Bose–Hubbard model on the two-leg ladder at fixed chemical potential: moment bootstrap

Each site of the infinite two-leg ladder holds any number of bosons, n = b†b. A site has 2 leg bonds and 1 rung bond.
H = −Σ_leg (b_i†b_j + h.c.) − 3 Σ_rung (b_i†b_j + h.c.) + 15 Σ n_i(n_i − 1) − 30 Σ n_i.
Bound e, the lowest energy per site over all particle numbers.

Bounds and proved ranges are rounded outwards (lower ends down, upper ends up). Gaps come from the rounded bounds.

For a first lower bound, dropping (b_i − b_j)†(b_i − b_j) ≥ 0 from every bond leaves 15n(n − 1) − 35n on each site. For n = 0, 1, 2, … this convex function starts 0, −35, −40, −15, 40, so e ≥ −40.

Trial states give the upper bounds −33.444 from a mean-field product with ⟨n⟩ = 1.57 and |⟨b⟩| = 0.94; −33.963 from a product of clusters of 4 sites; −33.941, −34.081, −34.095 and −34.099 from matrix-product states of bond dimension 2, 4, 8 and 12.

The bootstrap works with the moments of a large periodic lattice's ground state, which stays a ground state when averaged over the space group, complex conjugation and the global phase. Let 1 be a neighbour of site 0 across a leg bond and 2 be a neighbour across a rung bond, and average over the choices. Then
e = −30⟨n⟩ + 15⟨b†²b²⟩ − 2⟨b₀†b₁⟩ − 3⟨b₀†b₂⟩.
Minimizing this under constraints that the ground state obeys gives a lower bound. For any operators O, the matrix ⟨O†O′⟩ is positive (positivity), and ⟨[H, O]⟩ = 0 (stationarity). As no O can lower the energy, the matrix G(O, O′) = ½⟨O†[H, O′] + O′†[H, O]⟩ is positive too (stability). For example,
G(b, b) = 30⟨n⟩ − 30⟨b†²b²⟩ + 2⟨b₀†b₁⟩ + 3⟨b₀†b₂⟩
G(b†, b†) = −30 + 30⟨n⟩ + 30⟨b†²b²⟩ − 2⟨b₀†b₁⟩ − 3⟨b₀†b₂⟩
G(n, n) = 2⟨b₀†b₁⟩ + 3⟨b₀†b₂⟩
G(b², b²) = 30⟨b†²b²⟩ − 60⟨b†³b³⟩ + 4⟨b₀†²b₀b₁⟩ + 6⟨b₀†²b₀b₂⟩
G(b†b², b†b²) = −60⟨b†³b³⟩ − 30⟨b†⁴b⁴⟩ + 4⟨b₀†²b₀b₁⟩ + 6⟨b₀†²b₀b₂⟩ + 2⟨b₀†³b₀²b₁⟩ + 3⟨b₀†³b₀²b₂⟩
G(b†², b†²) = −60 + 240⟨n⟩ + 330⟨b†²b²⟩ + 60⟨b†³b³⟩ − 8⟨b₀†b₁⟩ − 12⟨b₀†b₂⟩ − 4⟨b₀†²b₀b₁⟩ − 6⟨b₀†²b₀b₂⟩
G(b, b†b²) = −30⟨b†³b³⟩ + 2⟨b₀†²b₀b₁⟩ + 3⟨b₀†²b₀b₂⟩

The first rung is positivity for the operators 1, b₀², b₀³, and b, b† and n on site 0 and its 3 neighbours. Later rungs add stationarity and stability, which grow with the moments in use, and these groups of operators with their adjoints (not counting any that the first rung has):
hops (6 operators): b_i†b_j, n_j on bonds at site 0
far (48 operators): b within seven steps
two-step (14 operators): b_i†b_k for two-step paths that contain site 0
cubics (32 operators): b_i, n_i b_i, n_i b_j, b_i†b_j² on the hops' bonds
pairs (13 operators): b_i², b_i b_j there
quartics (19 operators): b_i†²b_i², b_i†²b_i b_j, n_i n_j there
integers: ⟨O†(n₀ − m)(n₀ − m − 1)O′⟩ is positive, for m = 0…3 and O of degree 2 or less
Each dual certificate is checked in interval arithmetic. Its residual is controlled by a priori bounds ⟨b†ᵏbᵏ⟩ ≤ 2.2, 2.6, 1.9, 0.60, … for k = 1, 2, …, which follow from G(bᵏ, bᵏ) ≥ 0.

Each row keeps the earlier constraints. Where there was a choice, the first column shows the gap that each candidate would leave, and the best was taken. Gaps to −34.099 are relative to the size of the best trial state's hopping energy, which is 4.99.
gap if added | added | moments | largest matrix | e ≥ | gap | seconds (other candidates excluded)
– | first rung | 11 | 5 | −41.667 | 152% | 0.02
– | stationarity and stability | 17 | 5 | −41.667 | 152% | 0.02
hops 40%, far 152%, two-step 108%, cubics 61%, pairs 152%, quartics 81%, integers 118% | hops | 67 | 11 | −36.073 | 40% | 0.05
far 40%, two-step 34%, cubics 37%, pairs 38%, quartics 17%, integers 39% | quartics | 157 | 30 | −34.926 | 17% | 0.06
far 17%, two-step 13%, cubics 16%, pairs 17%, integers 13% | two-step | 262 | 44 | −34.760 | 13% | 0.2
far 13%, cubics 13%, pairs 13%, integers 9.8% | integers | 277 | 44 | −34.587 | 9.8% | 0.2
far 9.7%, cubics 8.9%, pairs 9.7% | cubics | 414 | 44 | −34.544 | 8.9% | 0.5
far 7.1%, pairs 8.8% | far | 895 | 44 | −34.455 | 7.1% | 3
– | pairs | 895 | 44 | −34.454 | 7.1% | 3
The last rung has 133 stationarity equations. Its gap is 30% without stability, 14% without quartics, 12% without hops, 11% without integers, 9.7% without cubics, 8.8% without far, 8.4% without two-step, 7.6% without stationarity and still 7.1% without pairs.

Some optimal moments of the first and last rungs follow. They are uncertified, and quantities at an optimum use their unrounded values. Extremizing a moment on the last rung, with the energy held below the best trial state's, proves a range for it. A dash marks a first-rung moment that isn't in e.
moment | first rung | last rung | proved range
⟨n⟩ | 1.67 | 1.61 | 1.42 to 1.79
⟨b†²b²⟩ | 1.11 | 1.26 | 0.88 to 1.64
⟨b₀†b₁⟩ | 1.67 | 0.91 | 0.55 to 1.09
⟨b₀†b₂⟩ | 1.67 | 1.13 | 0.92 to 1.24
⟨n₀n₁⟩ | – | 2.52 | 1.96 to 3.14
⟨b†³b³⟩ | – | 0.13 | 0.04 to 0.27
At the last optimum, G(b, b†b²)² ≤ G(b, b) G(b†b², b†b²) reads 2.05² ≤ 15.5 × 5.01. The density is strictly between 1 and 2, which excludes a Mott insulator of integer filling. In all, −34.454 ≤ e ≤ −34.099. Fitted to the last rung's moments, the operator A ≈ b₀ + 1.95n₀b₀ − 1.04 Σ_leg b_j − 2.82 Σ_rung b_j + 0.45n₀ Σ_leg b_j + 1.15n₀ Σ_rung b_j − 0.41 Σ_leg n_j b_j − 0.36 Σ_rung n_j b_j has ⟨A†A⟩ = 0.059 before rounding, against 1.6 for its first term alone, so its square is a nearly tight constraint.

With stationarity, stability, hops, quartics and two-step added, at other chemical potentials:
coefficient of Σ n | e ≥ | trial state's e | ⟨n⟩
−15 | −15.842 | −15.744 | 0.957 to 1.039
−45/2 | −23.91 | −23.54 | 1.04 to 1.44
−75/2 | −48.23 | −47.31 | 1.66 to 2.07
−45 | −62.94 | −62.27 | 1.87 to 2.29